Blume–Emery–Griffiths model on the centred rectangular lattice, with J₁, J₃, K₁, h and D

The infinite centred rectangular lattice consists of the integer points (x, y) with x + y even, with metric R² = x² + 2y². Each site has a spin S = 0 or ±1, and H = Σ J SᵢSⱼ + Σ K Sᵢ²Sⱼ² + Σ D Sᵢ² − Σ h Sᵢ, counting each pair once, with couplings labelled by symmetry class.

class | R² | example | pairs per site
1 | 3 | (0,0) to (1,1) | 2
3 | 8 | (0,0) to (0,2) | 1

Bound the ground-state energy per site, E₀, for (J₁, J₃, K₁, h, D) = (3, 1, 1, 2, 2), (2, 1, −1, 8, 1), (4, 4, 2, 22, −1), (10, 4, 1, 22, 11), (−12, 12, 5, 3, 8), (5, 3, 4, 2, 2) and (6, 2, 4, 3, 2).

With spatial averages M = ⟨S⟩, Q = ⟨S²⟩, C = ⟨SᵢSⱼ⟩ and X = ⟨Sᵢ²Sⱼ²⟩, the energy per site is E = 2J₁C₁ + J₃C₃ + 2K₁X₁ − hM + DQ. An inequality that holds in every state of a small cluster can be averaged over all the cluster's symmetry images. That makes it a linear constraint on these moments in any configuration, periodic or not. Below, a, b, c, … are the values on a cluster's sites, in order, and brackets give the classes of their pairs. Each step adds a constraint that the last optimum violates, and minimizes E again. The steps were picked from a wider search, with the final certificate known.

For (3, 1, 1, 2, 2), E = −2M + 2Q + 6C₁ + C₃ + 2X₁. Term by term, E ≥ −9 at the moments (M, Q, C₁, C₃, X₁) = (1, 0, −1, −1, 0).
On the site a (0,0), the integer N = a has ⟨N⟩ = M and ⟨N²⟩ = Q, so N(N−1) ≥ 0 gives L₁ = −M + Q ≥ 0. It was −1 at the last optimum; now linear programming gives E ≥ −7 at (1, 1, −1, −1, 0).
On (0,0), (1,1) [in class 1], (a+b)(a+b−1) ≥ 0 gives L₂ = −M + Q + C₁ ≥ 0. It was −1; now E ≥ −5 at (0, 1, −1, −1, 0).
On the sites of L₂, ab + a²b² ≥ 0 in all 3² states, so L₃ = C₁ + X₁ ≥ 0. It was −1; now E ≥ −3 at (0, 1, −1, −1, 1).
On the triangle a (0,0), b (1,1), c (0,2) [ab, bc in class 1; ac in 3], (a+2b+c)(a+2b+c−1) ≥ 0 gives L₄ = −2M + 3Q + 4C₁ + C₃ ≥ 0. It was −2; now E ≥ −1 at (1, 1, 0, −1, 0).
The certificate is E + 1 = 2L₃ + L₄ + (1 − Q), in which no term is negative. From above, a search of periodic cells suggests S = −1 where x ≡ 0 mod 2; otherwise S = +1 (2-site cell). Per cell SᵢSⱼ sums to −4 over 4 and 2 over 2 pairs, and the moments are (0, 1, −1, 1, 1), so E₀ = −1.
Relative to the ordering energy (a uniformly random configuration’s energy minus this one’s), 20/9 + 1 = 29/9, the gap went 248%, 186%, 124%, 62%, 0, and dropping one constraint reopens it to 62% (L₃) or 62% (L₄). The simpler choice of S = 0 everywhere has moments (0, 0, 0, 0, 0), so the certificate's nonzero term is 1 − Q = 1, and it lies 1 above the lower bound.

For (2, 1, −1, 8, 1), E = −8M + Q + 4C₁ + C₃ − 2X₁. With L₁ to L₄, E ≥ −10 at (1, 1, 0, −1, 1).
On the sites of L₂, (a+b−1)(a+b−2) ≥ 0 gives L₅ = 1 − 3M + Q + C₁ ≥ 0. It was −1; now E ≥ −38/5 at (3/5, 1, −1/5, −1, 1).
On (0,0), (0,2) [in class 3], (a+b−1)(a+b−2) ≥ 0 gives L₆ = 1 − 3M + Q + C₃ ≥ 0. It was −4/5; now E ≥ −94/13 at (7/13, 1, −5/13, −5/13, 1).
On the sites of L₂, −a − b + a² + b² + ab − a²b² ≥ 0 in all 3² states, so L₇ = −2M + 2Q + C₁ − X₁ ≥ 0. It was −6/13; now E ≥ −82/13 at (7/13, 1, −5/13, −5/13, 7/13).
On the sites of L₆, −a − b + ab ≥ −1 in all 3² states, so L₈ = 1 − 2M + C₃ ≥ 0. It was −6/13; now E ≥ −6 at (1/2, 1, −1/2, 0, 1/2).
On the sites of L₂, −a² − b² + a²b² ≥ −1 in all 3² states, so L₉ = 1 − 2Q + X₁ ≥ 0. It was −1/2; now E ≥ −11/2 at (1/4, 1, −1/2, −1/2, 1).
On the sites of L₄, (a+b+c)(a+b+c−1) ≥ 0 gives L₁₀ = −3M + 3Q + 4C₁ + 2C₃ ≥ 0. It was −3/4; now E ≥ −16/3 at (1/3, 1, −1/3, −1/3, 1).
The certificate is E + 16/3 = (28/9)L₇ + (5/9)L₈ + (10/9)L₉ + (2/9)L₁₀ + (11/3)(1 − Q). Take S = −1 where y ≡ 0 mod 3; otherwise S = +1 (3-site cell). Per cell SᵢSⱼ sums to −2 over 6 and −1 over 3 pairs, which matches the optimum, so E₀ = −16/3.
Relative to the ordering energy, −2/9 + 16/3 = 46/9, the gap went 91%, 44%, 37%, 19%, 13%, 3.3%, 0, and dropping one constraint reopens it to 28% (L₇), 5.9% (L₈), 10% (L₉) or 3.3% (L₁₀). For general couplings the multipliers are (2J₁ − 8J₃ + 4h)/9 on L₇, (5J₃ + 2h − 8J₁)/9 on L₈, (2J₁ − 8J₃ + 18K₁ + 4h)/9 on L₉, (4J₁ + 2J₃ − h)/9 on L₁₀ and (4J₁ + 2J₃ − 12K₁ − h − 3D)/3 on (1 − Q). Varying D alone, the proof holds for D ≤ 14/3.

For (4, 4, 2, 22, −1), E = −22M − Q + 8C₁ + 4C₃ + 4X₁. With L₁ to L₁₀, E ≥ −23/2 at (1/2, 1/2, 0, 0, 0).
On the sites of L₄, (a+b+c−1)(a+b+c−2) ≥ 0 gives L₁₁ = 2 − 9M + 3Q + 4C₁ + 2C₃ ≥ 0. It was −1; now E ≥ −10 at (2/3, 2/3, 1/3, 1/3, 1/3).
The certificate is E + 10 = (1/2)L₁ + 2L₅ + L₈ + 4L₉ + (3/2)L₁₁. Take S = 0 where y ≡ 0 mod 3; otherwise S = +1 (3-site cell). Per cell SᵢSⱼ sums to 2 over 6 and 1 over 3 pairs, which matches the optimum, so E₀ = −10.
Relative to the ordering energy, 10/9 + 10 = 100/9, the gap went 14%, 0, and dropping one constraint reopens it to 35% (L₉) or 14% (L₁₁). Dropping just L₁, L₅ or L₈ costs nothing. For general couplings the multipliers are (2J₃ + 28K₁ + 7D − 8J₁ − h)/6 on L₁, (2h − 2J₁ − 4J₃ − 8K₁ − 2D)/3 on L₅, (J₃ + h − 4J₁ − 4K₁ − D)/3 on L₈, 2K₁ on L₉ and (4J₁ + 2J₃ + 4K₁ − h + D)/6 on L₁₁. Varying D alone, the proof holds for −10/7 ≤ D ≤ 2. Above 2 the structure is beaten by S = +1 where x ≡ 0 mod 2; otherwise S = 0 (2-site cell), with moments (1/2, 1/2, 0, 1/2, 0).

For (10, 4, 1, 22, 11), E = −22M + 11Q + 20C₁ + 4C₃ + 2X₁. With L₁ to L₁₁, E ≥ −16/3 at (1/3, 2/3, −1/3, 1/6, 1/3).
On the sites of L₄, −a − 2b − c + 2b² + 2ab + ac + 2bc ≥ −1 in all 3³ states, so L₁₂ = 1 − 4M + 2Q + 4C₁ + C₃ ≥ 0. It was −1/6; now E ≥ −39/8 at (3/8, 5/8, −1/4, 1/4, 1/4).
On the sites of L₄, −2a − 3b − 2c + b² + 3ab + 2ac + 3bc + a²b² + b²c² ≥ −2 in all 3³ states, so L₁₃ = 2 − 7M + Q + 6C₁ + 2C₃ + 2X₁ ≥ 0. It was −1/2; now E ≥ −17/4 at (1/4, 3/4, −1/2, 1/2, 1/2).
The certificate is E + 17/4 = (23/4)L₂ + (3/4)L₇ + (1/4)L₉ + (3/2)L₁₂ + (5/4)L₁₃. Take S = −1 at (0,0); S = 0 at (0,2); otherwise S = +1, with periods (2,2), (2,−2) (4-site cell). Per cell SᵢSⱼ sums to −4 over 8 and 2 over 4 pairs, which matches the optimum, so E₀ = −17/4.
Relative to the ordering energy, 74/9 + 17/4 = 449/36, the gap went 8.7%, 5.0%, 0, and dropping one constraint reopens it to 2.0% (L₇), 0.67% (L₉), 2.0% (L₁₂) or 5.0% (L₁₃). Dropping just L₂ costs nothing. As C₃ = 1/2 − (5/2)L₂ − (1/2)L₇ − (3/2)L₉ + (1/2)L₁₃, any configuration within ε of E₀ has 1/2 − 6ε ≤ C₃ ≤ 1/2 + (2/5)ε.

For (−12, 12, 5, 3, 8), E = −3M + 8Q − 24C₁ + 12C₃ + 10X₁. With L₁ to L₁₃, E ≥ −36 at (0, 0, 1, −1, 0).
On the sites of L₆, (a+b)(a+b−1) ≥ 0 gives L₁₄ = −M + Q + C₃ ≥ 0. It was −1; now E ≥ −33 at (−1, 0, 1, −1, 0).
On the sites of L₆, (a+b)(a+b+1) ≥ 0 gives L₁₅ = M + Q + C₃ ≥ 0. It was −2; now E ≥ −26 at (0, 1/2, 1, −1/2, 0).
On the sites of L₂, −ab + a²b² ≥ 0 in all 3² states, so L₁₆ = −C₁ + X₁ ≥ 0. It was −1; now E ≥ −18 at (0, 1, 1, −1, 1).
On the sites of L₄, (a−b+c)(a−b+c−1) ≥ 0 gives L₁₇ = −M + 3Q − 4C₁ + 2C₃ ≥ 0. It was −3; now E ≥ −30/7 at (0, 4/7, 1/7, −4/7, 1/7).
On the sites of L₄, a² + c² − ab + 2ac − bc ≥ 0 in all 3³ states, so L₁₈ = Q − C₁ + C₃ ≥ 0. It was −1/7; now E ≥ −17/5 at (1/5, 3/5, 1/5, −2/5, 1/5).
The certificate is E + 17/5 = (17/5)L₉ + (1/5)L₁₄ + (33/5)L₁₆ + (14/5)L₁₇ + (31/5)L₁₈. Take S = −1 where y ≡ 0 mod 5; S = +1 for 2, 3; otherwise S = 0 (5-site cell). Per cell SᵢSⱼ sums to 2 over 10 and −2 over 5 pairs, which matches the optimum, so E₀ = −17/5.
Relative to the ordering energy, 88/9 + 17/5 = 593/45, the gap went 247%, 225%, 172%, 111%, 6.7%, 0, and dropping one constraint reopens it to 15% (L₉), 0.22% (L₁₄), 35% (L₁₆), 31% (L₁₇) or 6.7% (L₁₈). The simpler choice of S = −1 at (0,0); S = +1 at (0,2); otherwise S = 0, with periods (2,2), (2,−2) (4-site cell) has moments (0, 1/2, 0, −1/2, 0), so the certificate's nonzero term is L₁₇ = 1/2, and it lies (14/5)·(1/2) = 7/5 above the lower bound.

For (5, 3, 4, 2, 2), E = −2M + 2Q + 10C₁ + 3C₃ + 8X₁. With L₁ to L₁₈, E ≥ −6/7 at (0, 4/7, −1/7, −4/7, 1/7).
On the sites of L₄, (2a+b+2c)(2a+b+2c−1) ≥ 0 gives L₁₉ = −5M + 9Q + 8C₁ + 8C₃ ≥ 0. It was −4/7; now E ≥ −2/3 at (1/9, 5/9, −1/9, −4/9, 1/9).
On a (0,−2), b (1,−1), c (0,0), d (1,1), e (0,2), f (1,3), add these lines, whose means follow the arrows:
  −(a + b + e + f) − 2(c + d) → −8M
  2(c² + d²) + a² + b² + e² + f² → 8Q
  3cd + 2(bc + de) + ab + ef → 9C₁
  2(ac + bd + ce + df) → 8C₃
  a²b² + c²d² + e²f² → 3X₁
Over 3⁶ states the least sum is 0, so L₂₀ = −8M + 8Q + 9C₁ + 8C₃ + 3X₁ ≥ 0. It was −2/3; now E ≥ −13/21 at (−1/14, 25/42, −4/21, −11/21, 4/21).
On the sites of L₄, a² + c² + ab + 2ac + bc ≥ 0 in all 3³ states, so L₂₁ = Q + C₁ + C₃ ≥ 0. It was −5/42; now E ≥ −1/2 at (1/18, 11/18, −2/9, −7/18, 2/9).
The certificate is E + 1/2 = (27/4)L₃ + (1/2)L₉ + (1/4)L₂₀ + L₂₁. Take S = −1 at (0,0); S = +1 at (0,2); otherwise S = 0, with periods (2,2), (2,−2) (4-site cell). Per cell SᵢSⱼ sums to 0 over 8 and −2 over 4 pairs, and the moments are (0, 1/2, 0, −1/2, 0), so E₀ = −1/2.
Relative to the ordering energy, 44/9 + 1/2 = 97/18, the gap went 6.6%, 3.1%, 2.2%, 0, and dropping one constraint reopens it to 93% (L₃), 9.3% (L₉), 3.1% (L₂₀) or 2.2% (L₂₁). The simpler choice of S = −1 where y ≡ 0 mod 3; S = +1 for 1; otherwise S = 0 (3-site cell) has moments (0, 2/3, −1/3, −1/3, 1/3), so the certificate's nonzero term is L₂₀ = 2/3, and it lies (1/4)·(2/3) = 1/6 above the lower bound.

For (6, 2, 4, 3, 2), E = −3M + 2Q + 12C₁ + 2C₃ + 8X₁. With L₁ to L₂₁, E ≥ −5/6 at (−1/6, 5/6, −2/3, −1/6, 2/3).
On the sites of L₄, a² + 2b² + c² + 2ab + 2ac + 2bc − a²b² − b²c² ≥ 0 in all 3³ states, so L₂₂ = 2Q + 2C₁ + C₃ − X₁ ≥ 0. It was −1/2; now E ≥ −7/9 at (1/9, 7/9, −5/9, 1/9, 5/9).
On a (0,−4), b (1,−3), c (0,−2), d (1,−1), e (0,0), f (1,1), g (0,2), k (1,3), l (0,4), add:
  −(a + l) − 2(b + c + d + e + f + g + k) → −16M
  b² + k² → 2Q
  3(bc + cd + de + ef + fg + gk) + 2(ab + kl) → 22C₁
  ac + bd + ce + df + eg + fk + gl → 7C₃
  b²c² + c²d² + d²e² + e²f² + f²g² + g²k² → 6X₁
Over 3⁹ states the least sum is −7, so L₂₃ = 7 − 16M + 2Q + 22C₁ + 7C₃ + 6X₁ ≥ 0. It was −4/3; now E ≥ −19/27 at (1/27, 19/27, −11/27, −5/27, 11/27).
The certificate is E + 19/27 = (68/9)L₃ + (17/54)L₉ + (19/27)L₁₀ + (11/54)L₂₂ + (1/18)L₂₃. Take S = −1 where y ≡ 0 mod 3; S = +1 for 1; otherwise S = 0 (3-site cell). Per cell SᵢSⱼ sums to −2 over 6 and −1 over 3 pairs, and the moments are (0, 2/3, −1/3, −1/3, 1/3), so −19/27 ≤ E₀ ≤ −2/3. The gap, (1/18)·(2/3) = 1/27, comes from L₂₃ = 2/3. The search did not close it.
Relative to the ordering energy, 44/9 + 2/3 = 50/9, the gap went 3.0%, 2.0%, 0.67%, and dropping one constraint widens it to 110% (L₃), 1.3% (L₉), 3.5% (L₁₀), 2.0% (L₂₂) or 2.0% (L₂₃). The simpler choice of S = 0 everywhere has moments (0, 0, 0, 0, 0), so the certificate's nonzero terms are L₉ = 1 and L₂₃ = 7, and it lies (17/54)·1 + (1/18)·7 = 19/27 above the lower bound.

The searches whose results were kept took 0.6 s.